Stability against breakup of charges (−1, +5, −2, −2) of masses (10, 1, 1, 1) in a plane

Four point charges move in a continuous plane, with H = Σ pᵢ²/2mᵢ + Σᵢ<ⱼ qᵢqⱼ/rᵢⱼ and ħ = 1. Particles 1 to 4 have charges −1, +5, −2, −2 and masses 10, 1, 1, 1. E is the bottom of the spectrum, at zero total momentum, with identical particles symmetric in space. Labels such as 12 name groups of particles. Is there a bound state, and by how much?

All bounds are rounded outwards (lower ones down, upper ones up). Percentages come from the printed numbers and, except the first trial function's, are rounded down.

By the HVZ theorem the continuum starts at the lowest breakup into two fragments. A trial energy proves binding only against lower bounds on those. A fragment with no attraction counts as 0, and a pair with attraction −g/r and ν = 1/mᵢ + 1/mⱼ has −2g²/ν. Triples are bounded below by a verified local energy (Barta) or by their pairs. Upper bounds come from Gaussians or from their own breakups. Rounded outwards:
12: g = 5, ν = 1.1, energy [−45.455, −45.454]
23, 24: g = 10, ν = 2, energy −100
123, 124: [−132.397, −131.825], at least 31% below its pair 23
234: [−161.487, −160.953], at least 60% below its pair 23

The breakups, up to symmetry, are:
fragments | their charges | energy
234 + 1 | +1, −1 | [−161.487, −160.953]
123 + 4 | +2, −2 | [−132.397, −131.825]
13 + 24 | −3, +3 | −100
12 + 34 | +4, −4 | [−45.455, −45.454]
134 + 2 | −5, +5 | 0
The lowest is 234 + 1. If the lowest breakup has oppositely charged fragments, their 1/r tail binds them. Here every breakup is of that type. So the system is bound whatever a trial function gives.

A first trial function is exp(−Σ aᵢⱼrᵢⱼ²), with a₁₂ = 3.5, a₂₃ = a₂₄ = 28 and the rest zero. Its kinetic energy is Σaν ≈ (3.5 × 1.1 + 2 × 28 × 2) ≈ 115.9. Each ⟨1/r⟩ is √(2π/Ω), where Ω is the pair's resistance in a network of conductances aᵢⱼ: Ω₁₂ = 0.2857, Ω₁₃ = Ω₁₄ = 0.3214, Ω₂₃ = Ω₂₄ = 0.03571, Ω₃₄ = 0.07143. The potential energy is −5 × 4.690 + 4 × 4.421 − 20 × 13.26 + 4 × 9.379 ≈ −233.5. The total, about −117.6, is 27% short of −161.487.

Sums of such Gaussians, symmetrized and with every aᵢⱼ locally optimized as a random search adds terms, under a growing cap on their widths, give in ball arithmetic the upper bounds U. Margins are relative, and rounded down.
Gaussians | U | margin below −161.487 | below −160.953 (no proof) | seconds
1 | −141.2 | −12.6% | −12.3% | 0.01
3 | −166.3 | 2.98% | 3.32% | 0.04
8 | −173.8 | 7.62% | 7.98% | 0.2
20 | −175.883 | 8.91% | 9.27% | 0.6
60 | −176.266 | 9.15% | 9.51% | 2.1
200 | −176.292 | 9.16% | 9.53% | 9.1

U first passes −161.487 with three Gaussians. The system is bound, by at least 14.8. A separate splitting of H into triples gives E ≥ −183.87, so the binding energy is at most 23.0.

In the last trial state (⟨1/r⟩ is rounded so as to raise the energy, and ⟨r⟩ is uncertified):
pairs | qᵢqⱼ | ⟨1/r⟩ | ⟨r⟩ | ⟨r⟩ of the pair alone
12 | −5 | 17.361 | 0.116 | 0.110
13, 14 | +2 | 10.775 | 0.154 | –
23, 24 | −10 | 17.397 | 0.119 | 0.100
34 | +4 | 9.7670 | 0.168 | –